Chiral XY chain with a biquadratic coupling in the potential 0.3(1 − cos x) + 0.2(1 − cos 2x)

An infinite classical chain has planar spins at angles xᵢ, and H = Σ [W(xᵢ₊₁ − xᵢ) + V(xᵢ)], with W(d) = 1 − cos(d − a) + 0.2(1 − cos 2d) and V(x) = 0.3(1 − cos x) + 0.2(1 − cos 2x). Bound the least energy per site, E₀, over all configurations and mean twists, for a = 50°, 60°, 85°, 105°, 150° and 175°.

Bounds are rounded outwards (lower ones down, upper ones up) after allowing for numerical error, so even a round value can move by one in the last place. Gaps come from the printed bounds.

Give the link from x to y the energy W(y − x) + (V(x) + V(y))/2 + u(y) − u(x). For any bounded u the last two terms telescope, so the cheapest link bounds E₀ from below. The symmetry (x, y) → (−y, −x) allows an odd u, so take u = Σ bₘ sin mx, with m = 1 to n. A linear program chooses the bₘ, and interval arithmetic on a refined grid, with a bound on the curvature between its points, proves each minimum. By periodicity only |y − x − a| ≤ π matters.

For a = 50°, the trial state, from a search of periodic ones, has every x = 0°. It gives E₀ ≤ 0.35722, while states with mean steps of 51.4° and 60° lie 81% and 96% higher (such comparisons use unrounded energies, and omit rivals with periods over 7 sites, which can lie closer or slightly lower). With u = 0 a cheapest link runs from about −12° to 12°, and changes sin x by 0.42, which a chain cannot do on average. Percentages are relative to the upper bound.

n | bₘ | lower bound | gap
0 | – | 0.190 | 47%
1 | 0.62 | 0.35099 | 1.7%
2 | 0.68, 0.04 | 0.35720 | 0.0056%

For a = 60°, the trial state has every x = 0°. It gives E₀ ≤ 0.50001, while states with mean steps of 51.4° and 60° lie 34% and 41% higher. With u = 0 a cheapest link runs from about −15° to 15°, and changes sin x by 0.52.

n | bₘ | lower bound | gap
0 | – | 0.270 | 46%
1 | 0.5 | 0.4584 | 8.3%
2 | 0.65, 0.11 | 0.49999 | 0.0040%

For a = 85°, the trial state takes x = 12.5°, 51.6°, 180°, 308.4°, 347.5° and repeats 360° further on, a mean step of 72°. It gives E₀ ≤ 0.78128, while states with mean steps of 90° and 60° lie 1.1% and 1.3% higher. With u = 0 a cheapest link runs from about −24° to 24°, and changes sin x by 0.81.

n | bₘ | lower bound | gap
0 | – | 0.514 | 34%
1 | 0.286 | 0.7100 | 9.1%
2 | 0.252, 0.047 | 0.7408 | 5.2%
3 | 0.2128, 0.0314, 0.0523 | 0.77827 | 0.39%
5 | not listed | 0.78049 | 0.10%

For a = 105°, the trial state takes x = 36.1°, 180°, 323.9° and repeats 360° further on, a mean step of 120°. It gives E₀ ≤ 0.74541, while states with mean steps of 102.9° and 90° lie 4.8% and 8.7% higher. With u = 0 a cheapest link runs from about 11° to 146°, and changes sin x by 0.37.

n | bₘ | lower bound | gap
0 | – | 0.6809 | 8.7%
1 | 0.06 | 0.6917 | 7.2%
2 | 0.1113, −0.0545 | 0.74485 | 0.075%

For a = 150°, the trial state takes x = 0°, 180° and repeats 360° further on, a mean step of 180°. It gives E₀ ≤ 0.43398, while states with mean steps of 154.3° and 144° lie 23% and 39% higher. With u = 0 a cheapest link runs from about 5° to 169°, and changes sin x by 0.10.

n | bₘ | lower bound | gap
0 | – | 0.3666 | 16%
1 | 0.02 | 0.3676 | 15%
2 | 0.01, −0.24 | 0.43364 | 0.078%

For a = 175°, the trial state takes x = 0°, 180° and repeats 360° further on, a mean step of 180°. It gives E₀ ≤ 0.30381, while states with mean steps of 154.3° and 144° lie 79% and 110% higher. With u = 0 a cheapest link runs from about 1° to 178°. A step is skipped if the linear program's unrounded optimum gains under 0.1% on the step before.

n | bₘ | lower bound | gap
0 | – | 0.30187 | 0.64%
1 | – | gains under 0.1% | –
2 | 0, −0.04 | 0.30379 | 0.0066%

The lower bounds took 3 s.